An electron outside a charged metal sphere

The sphere has radius a = 7 and charge 2, and the electron has ℓ = 1. At height z, with the centrifugal term included, v = 0.25/z − 0.25/(z + 14) − 4.5/(z + 7)² + 2/(z + 7). In atomic units H = −½ d²/dz² + V on the continuum z > 0, with a hard wall at 0 and V = −v. Enclose E, the second level.

Bounds are rounded outwards (lower ones down, upper ones up). Gaps come from the printed numbers.

Near 0, v ≈ 0.25/z + 69/392, and far out v ≈ 2/(z + 7) − 1/(z + 7)² + 171.5/(z + 7)⁴.

Some values, each from the unrounded v:
z | z·v | V
0.3 | 0.302 | −1.01
1 | 0.413 | −0.413
3 | 0.671 | −0.224
6 | 0.938 | −0.156
8 | 1.07 | −0.133
10 | 1.17 | −0.117
20 | 1.46 | −0.0730
30 | 1.60 | −0.0534
60 | 1.78 | −0.0296

Temple's E ≥ ⟨H⟩ − variance/(ρ − ⟨H⟩) needs a floor ρ under all but two levels. Counting nodes in a staircase below V gives ρ = −0.0589.

Lehmann's and Ritz's bounds from z (1 + (α − 0.25)z)exp(−αz), with a geometric sequence of α chosen afresh in each row. The moments (uncertified) are Ritz's, and the variance is that of the mixture with the highest Temple bound. Gaps are relative to the binding at the best upper bound.
functions | first α | ratio | ⟨z⟩ | ⟨v⟩ | variance | lower | upper | gap/binding | seconds, given the α
2 | 0.28 | 1.2 | 12.2 | 0.120 | 2.1e-5 | −0.08750 | −0.08672 | 0.0089 | 0.01
3 | 0.33 | 1.2 | 11.3 | 0.126 | 6.8e-7 | −0.087204 | −0.087179 | 2.9e-4 | 0.01
4 | 0.3 | 1.2 | 11.3 | 0.126 | 4.3e-6 | −0.087200 | −0.087171 | 3.3e-4 | 0.02
6 | 0.3 | 1.2 | 11.2 | 0.126 | 1.3e-7 | −0.08718974 | −0.08718920 | 6.2e-6 | 0.02
9 | 0.2 | 1.2 | 11.2 | 0.126 | 5.1e-11 | −0.0871893815 | −0.0871893799 | 1.8e-8 | 0.03

So −0.0871893815 ≤ E ≤ −0.0871893799. Half of the variance comes from z < 10 with two functions, and from z < 23 with 9. The state is bound by about 2370 meV, 0.59 nm above the wall on average.

Some low levels:
level | lower | upper
1 | −0.158020 | −0.158019
2 | −0.087190 | −0.087189
3 | −0.057887 | −0.057886
4 | −0.041714 | −0.041711